Ising model on the honeycomb lattice, with J₁, J₂, J₃, W and h

The infinite honeycomb lattice consists of the integer points (x, y) with x − y not divisible by 3, with metric R² = x² + xy + y². Each site has a spin σ = ±1, and H = Σ J σᵢσⱼ + Σ W σᵢσⱼσₖ − Σ h σᵢ, counting each pair once, with couplings labelled by symmetry class. W acts on every image of the right triangle (−1,0), (1,0), (0,1) (6 per site).

class | R² | example | pairs per site
1 | 1 | (1,0) to (0,1) | 3/2
2 | 3 | (2,0) to (0,1) | 3
3 | 4 | (−1,0) to (1,0) | 3/2

Bound the ground-state energy per site, E₀, for (J₁, J₂, J₃, W, h) = (6, 3, 2, 1, 5), (20, 14, −3, 7, 85), (3, 1, 1, −1, 4), (5, 3, 2, 2, 22) and (5, 2, −1, 2, 2).

With spatial averages M = ⟨σ⟩, C = ⟨σᵢσⱼ⟩ and T = ⟨σᵢσⱼσₖ⟩, the energy per site is E = (3/2)J₁C₁ + 3J₂C₂ + (3/2)J₃C₃ + 6WT − hM. An inequality that holds in every state of a small cluster can be averaged over all the cluster's symmetry images. That makes it a linear constraint on these moments in any configuration, periodic or not. Below, a, b, c, … are the values on a cluster's sites, in order, and brackets give the classes of their pairs. Each step adds a constraint that the last optimum violates, and minimizes E again. The steps were picked from a wider search, with the final certificate known.

For (6, 3, 2, 1, 5), E = −5M + 9C₁ + 9C₂ + 3C₃ + 6T. Term by term, E ≥ −32 at the moments (M, C₁, C₂, C₃, T) = (1, −1, −1, −1, −1).
On the pair a (−1,0), b (1,0) [in class 3], L₁ = ⟨(1−a)(1−b)⟩ = 1 − 2M + C₃ ≥ 0. It was −2 at the last optimum; now linear programming gives E ≥ −27 at (0, −1, −1, −1, −1).
On the triangle a (1,0), b (2,0), c (0,1) [ab, ac in class 1; bc in 2], ⟨(a+b+c)²⟩ = 3 + 4C₁ + 2C₂ ≥ 1, as the sum is odd, so L₂ = 1 + 2C₁ + C₂ ≥ 0. It was −2; now E ≥ −18 at (0, 0, −1, −1, −1).
On (2,0), (0,1), (1,2) [all pairs in class 2], (a+b+c)² ≥ 1 gives L₃ = 1 + 3C₂ ≥ 0. It was −2; now E ≥ −15 at (0, −1/3, −1/3, −1, −1).
On (−1,0), (1,0), (0,1) [bc in 1; ac in 2; ab in 3], (a+b+c)² ≥ 1 gives L₄ = 1 + C₁ + C₂ + C₃ ≥ 0. It was −2/3; now E ≥ −44/3 at (1/3, −1/3, −1/3, −1/3, −1).
On the regular hexagon a (1,0), b (2,0), c (0,1), d (2,1), e (0,2), f (1,2) [ab, ac, bd, ce, df, ef in 1; ad, ae, bc, bf, cf, de in 2; af, be, cd in 3], ⟨(a+b+c+d+e+f−1)²⟩ = 7 − 12M + 12C₁ + 12C₂ + 6C₃ ≥ 1, so L₅ = 1 − 2M + 2C₁ + 2C₂ + C₃ ≥ 0. It was −4/3; now E ≥ −34/3 at (−1/3, −1/3, −1/3, −1/3, −1).
On (−1,0), (1,0), (0,1) [bc in 1; ac in 2; ab in 3; abc in T], L₆ = ⟨(1+a)(1+b)(1+c)⟩ = 1 + 3M + C₁ + C₂ + C₃ + T ≥ 0. It was −2; now E ≥ −164/15 at (1/15, −1/3, −1/3, 7/15, −1).
On the regular hexagon a (1,0), b (2,0), c (0,1), d (2,1), e (0,2), f (1,2), add these lines, whose means follow the arrows:
  −2(a + b + c + d + e + f) → −12M
  2(ab + ac + bd + ce + df + ef) → 12C₁
  2(ad + ae + bc + bf + cf + de) → 12C₂
  abe + abf + acd + acf + adf + aef + bcd + bce + bde + bef + cde + cdf → 12T
Over 2⁶ states the least sum is −8, so L₇ = 2 − 3M + 3C₁ + 3C₂ + 3T ≥ 0. It was −16/5; now E ≥ −56/9 at (1/9, −1, 1, −7/9, −5/9).
On the sites of L₇, add:
  2(ab + ac + bd + ce + df + ef) → 12C₁
  2(ad + ae + bc + bf + cf + de) → 12C₂
  2(af + be + cd) → 6C₃
  abe + abf + acd + acf + adf + aef + bcd + bce + bde + bef + cde + cdf → 12T
Over 2⁶ states the least sum is −6, so L₈ = 1 + 2C₁ + 2C₂ + C₃ + 2T ≥ 0. It was −8/9; now E ≥ −5 at (0, −1/3, −1/3, 1/3, 0).
The certificate is E + 5 = (1/4)L₂ + (1/12)L₃ + (5/4)L₅ + (5/6)L₇ + (7/4)L₈, in which no term is negative. From above, a search of periodic cells suggests σ = −1 only where 4x − y ≡ 1, 2, 4, 11 mod 12 (8-site cell). Per cell 8 of 12, 16 of 24 and 4 of 12 pairs are antiparallel, which matches the optimum, so E₀ = −5.
Relative to the ordering energy (a uniformly random configuration’s energy minus this one’s), 5, the gap went 540%, 440%, 260%, 200%, 193%, 127%, 119%, 24%, 0, and dropping one constraint reopens it to 6.7% (L₂), 3.3% (L₃), 33% (L₅), 60% (L₇) or 24% (L₈). For general couplings the multipliers are (3J₁ − 3J₃ − 6W − h)/4 on L₂, (12J₂ − 3J₁ − 3J₃ − 6W − h)/12 on L₃, (3J₃ − 6W + h)/4 on L₅, (6W + h − 3J₃)/6 on L₇ and (3J₃ + 6W − h)/4 on L₈. Varying J₂ alone, the proof holds for J₂ ≥ 35/12.

For (20, 14, −3, 7, 85), E = −85M + 30C₁ + 42C₂ − (9/2)C₃ + 42T. With L₁ to L₈, E ≥ −175/2 at (1, 1, −1/3, 1, −1/3).
On (2,0), (0,1) [in class 2], L₉ = ⟨(1−a)(1−b)⟩ = 1 − 2M + C₂ ≥ 0. It was −4/3; now E ≥ −159/2 at (1, 1/3, 1, 1, −1).
On (1,0), (0,1) [in class 1], L₁₀ = ⟨(1−a)(1−b)⟩ = 1 − 2M + C₁ ≥ 0. It was −2/3; now E ≥ −1307/18 at (7/9, 5/9, 5/9, 1, −1).
On the sites of L₇, add:
  −6(a + b + c + d + e + f) → −36M
  2(ab + ac + bd + ce + df + ef) → 12C₁
  2(ad + ae + bc + bf + cf + de) → 12C₂
  −4(af + be + cd) → −12C₃
  3(abe + abf + acd + acf + adf + aef + bcd + bce + bde + bef + cde + cdf) → 36T
Over 2⁶ states the least sum is −20, so L₁₁ = 5 − 9M + 3C₁ + 3C₂ − 3C₃ + 9T ≥ 0. It was −32/3; now E ≥ −269/6 at (1/2, 0, 0, 0, −1/18).
On a (1,0), b (2,0), c (0,1), d (2,1), e (0,2) [ab, ac, bd, ce in 1; ad, ae, bc, de in 2; be, cd in 3], ⟨(a+b+c+d+e−2)²⟩ = 9 − 20M + 8C₁ + 8C₂ + 4C₃ ≥ 1, so L₁₂ = 2 − 5M + 2C₁ + 2C₂ + C₃ ≥ 0. It was −1/2, but (1/3, 1/3, −1/3, −1/3, −1/3) still reaches −269/6.
On the centred triangle a (1,−1), b (1,0), c (2,0), d (0,1) [ab, bc, bd in 1; ac, ad, cd in 2], ⟨(a−b+c+d−1)²⟩ = 5 − 4M − 6C₁ + 6C₂ ≥ 1, so L₁₃ = 2 − 2M − 3C₁ + 3C₂ ≥ 0. It was −2/3; now E ≥ −265/6 at (1/3, 1/9, −1/3, 1/9, −1/9).
The certificate is E + 265/6 = (37/10)L₇ + 6L₉ + (103/30)L₁₁ + (29/5)L₁₂ + L₁₃. Take σ = −1 only where x + y ≡ 0 mod 3 (6-site √3×√3 cell). Per cell 4 of 9, 12 of 18 and 4 of 9 pairs are antiparallel, which matches the optimum, so E₀ = −265/6.
Relative to the ordering energy, 265/6, the gap went 98%, 80%, 64%, 1.5%, 1.5%, 0, and dropping one constraint reopens it to 64% (L₁₁), 1.5% (L₁₂) or 1.5% (L₁₃). Dropping just L₇ or L₉ costs nothing. For general couplings the multipliers are (4J₁ + 12J₂ − 5J₃ − 8W − 2h)/10 on L₇, (3J₁ + 6J₂ − 12J₃ − 24W)/2 on L₉, (5J₃ + 28W + 2h − 4J₁ − 12J₂)/30 on L₁₁, (10J₃ + 14W + h − 2J₁ − 6J₂)/5 on L₁₂ and (2J₃ + 4W − J₁)/2 on L₁₃. Varying h alone, the proof holds for 56 ≤ h ≤ 207/2.

For (3, 1, 1, −1, 4), E = −4M + (9/2)C₁ + 3C₂ + (3/2)C₃ − 6T. With L₁ to L₁₃, E ≥ −9 at (0, −1, 1, −1, 1).
On the sites of L₆, L₁₄ = ⟨(1−a)(1−b)(1−c)⟩ = 1 − 3M + C₁ + C₂ + C₃ − T ≥ 0. It was −1; now E ≥ −23/3 at (−1/3, −1, 1, −1, 1).
On the rectangle a (0,−1), b (−1,0), c (1,0), d (0,1), add:
  −(a + b + c + d) → −4M
  2(ab + cd) → 4C₁
  2(ac + bd) → 4C₂
  2(ad + bc) → 4C₃
  −3(abc + abd + acd + bcd) → −12T
Over 2⁴ states the least sum is −4, so L₁₅ = 1 − M + C₁ + C₂ + C₃ − 3T ≥ 0. It was −8/3; now E ≥ −13/3 at (1/3, −1/3, −1/3, 1, 1/3).
On the sites of L₁₃, ⟨(a+b+c+d−1)²⟩ = 5 − 8M + 6C₁ + 6C₂ ≥ 1, so L₁₆ = 2 − 4M + 3C₁ + 3C₂ ≥ 0. It was −4/3; now E ≥ −21/5 at (1/5, −3/5, 1/5, 1, 7/15).
On a (−1,0), b (1,0), c (2,0), d (−1,1), e (0,1), f (2,1), g (−2,2), k (0,2), l (1,2), add:
  −(b + c + k + l) − 2(a + g) → −8M
  8de + 4(ad + dg) + 2(be + cf + ek + fl) → 24C₁
  2(ae + ag + bd + dk + eg) → 10C₂
  −2ef → −2C₃
  2(ac + gl) − 4df → 0, in a further class 5, with R² = 9
  −(bef + bel + bfl + cef + cek + cfk + efk + efl) − 2(abd + abe + dgk + egk) → −16T
Over 2⁹ states the least sum is −16, so L₁₇ = 8 − 4M + 12C₁ + 5C₂ − C₃ − 8T ≥ 0. It was −56/15; now E ≥ −11/3 at (1/3, −1/3, 1/9, 5/9, 1/3).
The certificate is E + 11/3 = (1/3)L₁₀ + (1/6)L₁₄ + (3/2)L₁₅ + (1/6)L₁₆ + (1/6)L₁₇. Take σ = −1 only at (0,−1), (5,0), (0,1), (2,1), (1,3), (1,5), with periods (3,3), (−3,6) (18-site 3×3 cell). Per cell 18 of 27, 24 of 54 and 6 of 27 pairs are antiparallel, which matches the optimum, so E₀ = −11/3.
Relative to the ordering energy, 11/3, the gap went 145%, 109%, 18%, 15%, 0, and dropping one constraint reopens it to 1.3% (L₁₀), 0.44% (L₁₄), 84% (L₁₅), 1.7% (L₁₆) or 15% (L₁₇). The simpler choice of σ = −1 only at (0,1), (2,1), with periods (2,2), (−2,4) (8-site 2×2 cell) has moments (1/2, 0, 0, 1, 1/2), so the certificate's nonzero term is L₁₇ = 1, and it lies (1/6)·1 = 1/6 above the lower bound.

For (5, 3, 2, 2, 22), E = −22M + (15/2)C₁ + 9C₂ + 3C₃ + 12T. With L₁ to L₁₇, E ≥ −38/3 at (1/3, 2/9, −2/9, −1/3, −1/3).
On a (2,−2), b (0,−1), c (1,−1), d (3,−1), e (1,0), f (2,0), g (−1,1), k (0,1), l (2,1), m (0,2), add:
  −(a + b + d + g + l + m) − 8e → −14M
  ac + bc + df + fl + gk + km → 6C₁
  2(ae + be + cf + ck + de + eg + el + em + fk) → 18C₂
  −(af + bk + cd + cg + fm + kl) → −6C₃
  2(acd + adf + aef + bcg + bek + bgk + cde + ceg + efm + ekl + flm + klm) + acf + bck + cdf + cgk + fkl + fkm → 30T
Over 2¹⁰ states the least sum is −14, so L₁₈ = 7 − 7M + 3C₁ + 9C₂ − 3C₃ + 15T ≥ 0. It was −2/3; now E ≥ −25/2 at (1/3, 1/9, −1/9, −1/3, −1/3).
The certificate is E + 25/2 = (69/16)L₁ + (15/8)L₅ + (3/16)L₈ + (7/8)L₁₁ + (1/4)L₁₈. Take σ = −1 only at (−1,0), (0,1), (0,2), (1,3), with periods (3,−3), (3,3) (12-site cell). Per cell 8 of 18, 20 of 36 and 12 of 18 pairs are antiparallel, which matches the optimum, so E₀ = −25/2.
Relative to the ordering energy, 25/2, the gap went 1.3%, 0, and dropping one constraint reopens it to 24% (L₁), 7.6% (L₁₁) or 1.3% (L₁₈). Dropping just L₅ or L₈ costs nothing. As C₂ = −1/9 − (1/8)L₁ + (5/12)L₅ − (3/8)L₈ − (7/36)L₁₁ + (1/6)L₁₈, any configuration within ε of E₀ has −1/9 − 2ε ≤ C₂ ≤ −1/9 + (2/3)ε.

For (5, 2, −1, 2, 2), E = −2M + (15/2)C₁ + 6C₂ − (3/2)C₃ + 12T. With L₁ to L₁₈, E ≥ −91/9 at (−4/9, −1, 1, 1, −2/3).
On the sites of L₆, L₁₉ = ⟨(1+a)(1−b)(1−c)⟩ = 1 − M + C₁ − C₂ − C₃ + T ≥ 0. It was −20/9; now E ≥ −8 at (−2/7, −3/7, −1/7, 5/7, −2/7).
On a (1,−1), b (−1,0), c (1,0), d (2,0), e (−1,1), f (0,1), g (−2,2), k (0,2), add:
  4k + c + e − 2f → 4M
  3(cf + ef) + 2(cd + eg) + ac + be → 12C₁
  2(ce + ck + df + ek + fg) + af + bf → 12C₂
  2(cdk + dfk + egk + fgk) + ace + aef + bce + bcf → 12T
Over 2⁸ states the least sum is −8, so L₂₀ = 2 + M + 3C₁ + 3C₂ + 3T ≥ 0. It was −6/7; now E ≥ −37/5 at (−1/5, −1/5, 1/5, 1/5, −3/5).
On a (2,−2), b (0,−1), c (1,−1), d (−1,0), e (1,0), f (2,0), g (−1,1), k (0,1), l (2,1), m (0,2), add:
  a + b + c + f + g + m − e → 5M
  5bc + 4(ef + ek + gk) + 3(bd + ce + dg + km) + 2ac → 31C₁
  3(ck + em) + 2(ab + bg + cd + cf + dk + eg + fk + gm) + ae + be − lm → 23C₂
  3(bk + cg) − (af + fm + kl) → 3C₃
  2cm − 2cl → 0, in a further class 4, with R² = 7
  2bm − 2df → 0, in class 5
  2am − 2bl → 0, in a further class 6, with R² = 12
  5efm + 3(aef + bck + cde + dek + fkm) + 2(acf + bcg + bde + bgk + ceg + cgk + deg + ekl + klm) + bdk + bek + cdg + fkl + flm → 43T
Over 2¹⁰ states the least sum is −23, so L₂₁ = 23 + 5M + 31C₁ + 23C₂ + 3C₃ + 43T ≥ 0. It was −24/5; now E ≥ −90/13 at (0, −1/3, −1/39, 5/13, −4/13).
On a cluster of 9 sites, optimized weights (not listed), checked on all 2⁹ states, give L₂₂ = 12 − 2M + 17C₁ + 5C₂ − 4C₃ + 16T ≥ 0. It was −10/39; now E ≥ −55/8 at (−1/8, −1/4, 0, 1/2, −3/8).
The certificate is E + 55/8 = (19/64)L₁₈ + (9/64)L₁₉ + (1/8)L₂₀ + (3/32)L₂₁ + (3/16)L₂₂. Take σ = +1 only at (3,−2), (0,−1), (1,0), (−1,1), (0,1), (2,1), (6,1), (0,2), (−2,3), (2,3), (0,4), (0,5), (1,5), (0,7), with periods (4,4), (−4,8) (32-site 4×4 cell). Per cell 30 of 48, 48 of 96 and 12 of 48 pairs are antiparallel, which matches the optimum, so E₀ = −55/8.
Relative to the ordering energy, 55/8, the gap went 47%, 16%, 7.6%, 0.70%, 0, and dropping one constraint reopens it to 11% (L₁₈), 0.28% (L₁₉), 0.64% (L₂₀), 6.2% (L₂₁) or 0.70% (L₂₂). The simpler choice of σ = +1 only at (0,1), (2,1), with periods (2,2), (−2,4) (8-site 2×2 cell) has moments (−1/2, 0, 0, 1, −1/2), so the certificate's nonzero terms are L₂₁ = 2 and L₂₂ = 1, and it lies (3/32)·2 + (3/16)·1 = 3/8 above the lower bound.

The searches whose results were kept took 4 s.